Metropolis dynamics of an Ising chain with second-neighbour coupling

Each site of an infinite chain has a spin + or −. A configuration's weight has a factor 1/2 for each pair of equal neighbours and 1/3 for each equal pair at distance 2. Each site flips at the rate min(1, new weight/old weight). Bound the generator's gap Δ in equilibrium.

All bounds are rounded outwards (lower ones down, upper ones up), and the certificate's g − Σa is rounded down. The percentage width comes from the printed bounds, as does the percentage after “at least”, which is rounded down.

Minus the generator is H = Σhᵢ, where hᵢ flips site i (the dot), and is a projector times the sum g of its two rates:
context | + → − | − → + | g
++·++ | 1 | 1/36 | 37/36
++·+− −+·++ | 1 | 1/4 | 5/4
++·−+ +−·++ | 1 | 1/9 | 10/9
++·−− +−·+− −+·−+ −−·++ | 1 | 1 | 2
+−·−+ | 1 | 4/9 | 13/9
+−·−− −−·−+ | 1/4 | 1 | 5/4
−+·+− | 4/9 | 1 | 13/9
−+·−− −−·+− | 1/9 | 1 | 10/9
−−·−− | 1/36 | 1 | 37/36

Path coupling gives Δ ≥ κ if a one-site difference between two copies always heals faster, by κ, than it spreads. It spreads to a neighbour at the difference of that neighbour's two flip rates. The worst contexts, one for each net rate:
context | healing rate | spreading rates at offsets −2,−1,1,2 | net
+−+−·+−+− | 2 | 3/4, 3/4, 3/4, 3/4 | −1
++−+·−−++ | 10/9 | 2/9, 3/4, 1/3, 8/9 | −13/12
++−−·−++− | 5/4 | 8/9, 0, 3/4, 8/9 | −23/18
++−−·+−+− | 10/9 | 8/9, 1/3, 3/4, 3/4 | −29/18
+−−+·+−−+ | 13/9 | 8/9, 3/4, 3/4, 8/9 | −11/6
So it fails.

On 2 free sites (in parentheses) between fixed ones, the slowest blocks of H are
++(++,+−,−+,−−)++ (and 1 more with this spectrum): [[72,−36,−36,0], [−1,37,0,−36], [−1,0,37,−36], [0,−4,−4,8]]/36, characteristic polynomial x(36x − 37)(324x² − 1053x + 794), eigenvalues 0, 37/36, (117 − √985)/72, (117 + √985)/72
++(++,+−,−+,−−)+− (and 3 more with this spectrum): [[72,−36,−36,0], [−9,45,0,−36], [−1,0,37,−36], [0,−4,−36,40]]/36, characteristic polynomial x(1296x³ − 6984x² + 11929x − 6314), eigenvalues 0, 1.04, 1.95, 2.40
++(++,+−,−+,−−)−− (and 1 more with this spectrum): [[8,−4,−4,0], [−4,8,0,−4], [−1,0,2,−1], [0,−4,−4,8]]/4, eigenvalues 0, 1, 2, 7/2
+−(++,+−,−+,−−)+− (and 1 more with this spectrum): [[13,−4,−9,0], [−9,18,0,−9], [−1,0,2,−1], [0,−4,−9,13]]/9, characteristic polynomial x(9x − 13)(81x² − 297x + 206), eigenvalues 0, (33 − √265)/18, 13/9, (33 + √265)/18

On 3 free sites, the slowest blocks of H are
++(+++,++−,+−+,+−−,−++,−+−,−−+,−−−)+− (and 3 more with this spectrum): [[108,−36,−36,0,−36,0,0,0], [−9,81,0,−36,0,−36,0,0], [−1,0,73,−36,0,0,−36,0], [0,−4,−36,76,0,0,0,−36], [−1,0,0,0,53,−16,−36,0], [0,−9,0,0,−36,81,0,−36], [0,0,−4,0,−4,0,12,−4], [0,0,0,−36,0,−16,−36,88]]/36, eigenvalues 0, 0.787, 1.09, 1.95, 2.09, …
+−(+++,++−,+−+,+−−,−++,−+−,−−+,−−−)+− (and 1 more with this spectrum): [[108,−36,−36,0,−36,0,0,0], [−9,81,0,−36,0,−36,0,0], [−9,0,81,−36,0,0,−36,0], [0,−36,−36,81,0,0,0,−9], [−4,0,0,0,56,−16,−36,0], [0,−36,0,0,−36,81,0,−9], [0,0,−16,0,−36,0,56,−4], [0,0,0,−36,0,−36,−36,108]]/36, characteristic polynomial x(4x − 13)(36x² − 137x + 90)(144x⁴ − 1592x³ + 6261x² − 10356x + 6010), eigenvalues 0, 0.844, 1.35, 2.49, 2.83, …

A short certificate, checked exactly, is M = 0.5{h₁,h₂} + 0.5{h₂,h₃} + {h₁,h₃} + ΣᵢΣ_P aᵢ(P) g(P) Pᵢ ≥ 0, where h = Σg(P) P, with one projector P for each context:
context | g | a₁, a₂, a₃ | g − Σa
++·++, −−·−− | 37/36 | 0.45, −0.05, 0.46 | 0.167
++·+−, −−·−+ | 5/4 | 0.2, 0.1, 0.79 | 0.16
++·−+ | 10/9 | 0.2, 0.03, 0.72 | 0.161
++·−−, −−·++ | 2 | 0.87, 0.1, 0.87 | 0.16
+−·++, −+·−− | 10/9 | 0.72, 0.03, 0.2 | 0.161
+−·+−, −+·−+ | 2 | 0.85, 0.11, 0.88 | 0.16
+−·−+, −+·+− | 13/9 | 0.6, 0.06, 0.62 | 0.164
+−·−−, −+·++ | 5/4 | 0.78, 0.1, 0.21 | 0.16
−−·+− | 10/9 | 0.2, 0.05, 0.7 | 0.161
The anticommutators have total weight 1 at each distance up to 2, as in H², and farther terms commute and have products ≥ 0. So the translates of M add up to at most H² − 0.16H, and Δ ≥ 0.16.

The transfer matrix on ++, +−, −+, −− is [[1,6,0,0], [0,0,2,3], [3,2,0,0], [0,0,6,1]]/6. From (18x² + 3x + 8)(18x² − 9x − 8) = 0 its top eigenvalue is (3 + √73)/12, with left vector (1, 1.591, 1.591, 1) and right (1, 0.7953, 0.7953, 1). Unrounded, these give P(+++) = 0.0382, P(++−) = 0.1825, P(+−+) = 0.0968, P(+−−) = 0.1825, P(−++) = 0.1825, P(−+−) = 0.0968, P(−−+) = 0.1825, P(−−−) = 0.0382.

Upper bounds. A test function Σₓe^(ikx)uₓ gives Δ ≤ f/S, its Dirichlet form over its variance, per site. Below, [w] is 1 where the string w occurs and 0 elsewhere. For u = spin at k = π/2, f sums probability × rate × |change|² over one direction of each move that contributes: ++(−→+)++ 0.04132 × 1/36 × 4; ++(−→+)+− 0.02191 × 1/4 × 4; ++(−→+)−+ 0.09860 × 1/9 × 4; ++(−→+)−− 0.02066 × 1 × 4; −+(−→+)++ 0.02191 × 1/4 × 4; −+(−→+)+− 0.01162 × 1 × 4; −+(−→+)− 0.06324 × 1 × 4; +−(−→+)++ 0.09860 × 1/9 × 4; +−(−→+)+− 0.05228 × 1 × 4; +−(−→+)−+ 0.02614 × 4/9 × 4; +−(−→+)−− 0.005478 × 1 × 4; −−(−→+) 0.03824 × 1 × 4. S is the Fourier sum of the covariances at all distances, and both come from unrounded values. The best few distinct bounds from each length of string, with k the best multiple of π/2 or π/3 for each u:
u | mean | covariance at distance 0, 1, … | k | S | f | Δ ≤
spin | 0 | 1.00, −0.117, −0.460 | π/2 | 2.53 | 0.949 | 0.376
[++] | 0.221 | 0.172, −0.0105, −0.0421 | π/2 | 0.3545 | 0.2371 | 0.669
[++−] | 0.182 | 0.149, −0.0333, −0.0333 | π/2 | 0.2939 | 0.2244 | 0.764
[+−+] | 0.0968 | 0.0874, −0.00936, 0.00225 | 2π/3 | 0.122 | 0.173 | 1.42
[+−−+] | 0.151 | 0.128, −0.0228, −0.0228, 0.00548 | π/2 | 0.232 | 0.190 | 0.819
Optimizing u on 3, 4, 5, 7, 9 sites (4, 8, 16, 64, 256 parameters, 0.5 s) gives Δ ≤ 0.332, 0.330, 0.323, 0.321, 0.321 at k = 13π/24.

Lower bounds. Let εₘ be the least nonzero level of m consecutive terms with the worst fixed boundary. Terms more than 2 apart commute, so their products are ≥ 0, and ‖h‖ ≤ 2. Squaring the block and adding its translates, as Knabe did, then gives Δ ≥ (mεₘ − 2² × 2)/(m − 2), which no length below makes positive. More flexibly, a semidefinite program makes Σᵢⱼhᵢhⱼ/(m − |i − j|) − γΣhᵢ/m + Y⊗1 − 1⊗Y ≥ 0 on the block, where Y acts on the excited states of m − 1 terms, within each class of strings that they connect. Over all translates Y cancels and only distant products are missing, so H² ≥ γH and Δ ≥ γ.
m | largest matrix | εₘ ≥ | that boundary | unknowns in Y | γ | seconds
3 | 8 | 0.7870 | ++…+− | 96 | 0.182 | 0.07
4 | 16 | 0.6297 | +−…−+ | 448 | 0.261 | 0.2
5 | 32 | 0.6141 | ++…−+ | 1920 | 0.292 | 2
6 | 64 | 0.5073 | +−…+− | 7936 | 0.303 | 81
7 | 128 | 0.5153 | ++…+− | – | not run | 0.08
8 | 256 | 0.4495 | +−…−+ | – | not run | 0.4

What mattered at m = 5. Each version of that inequality is limited by a worst block state (uncertified), whose products at distance 0, 1, … add up to about the best γ, in units of its energy. With Y = 0 it has 24, <1, 52, <1, 24% of its energy on successive terms (averaged over degenerate states), whereas Y forces equal shares.
version | % of its energy in the leading contexts | products by distance | γ
Y = 0 | +−·+−: 20, −+·−+: 20, +−·−+: 15, −+·+−: 15, the rest: 30 | 1.6057, −0.0316, −1.5593, 0.0092, 0.0150 | 0.0390
no products beyond distance 2 | +−·+−: 13, −+·−+: 13, +−·−+: 9, −+·+−: 9, the rest: 56 | 1.506, −0.116, −1.143 | 0.247
full | +−·+−: 13, −+·−+: 13, +−·−+: 8, −+·+−: 8, the rest: 58 | 1.550, −0.115, −1.166, 0.011, 0.013 | 0.292

So 0.303 ≤ Δ ≤ 0.321, a width of 5.6% of the upper bound. The level ε₈ exceeds Δ by at least 40%.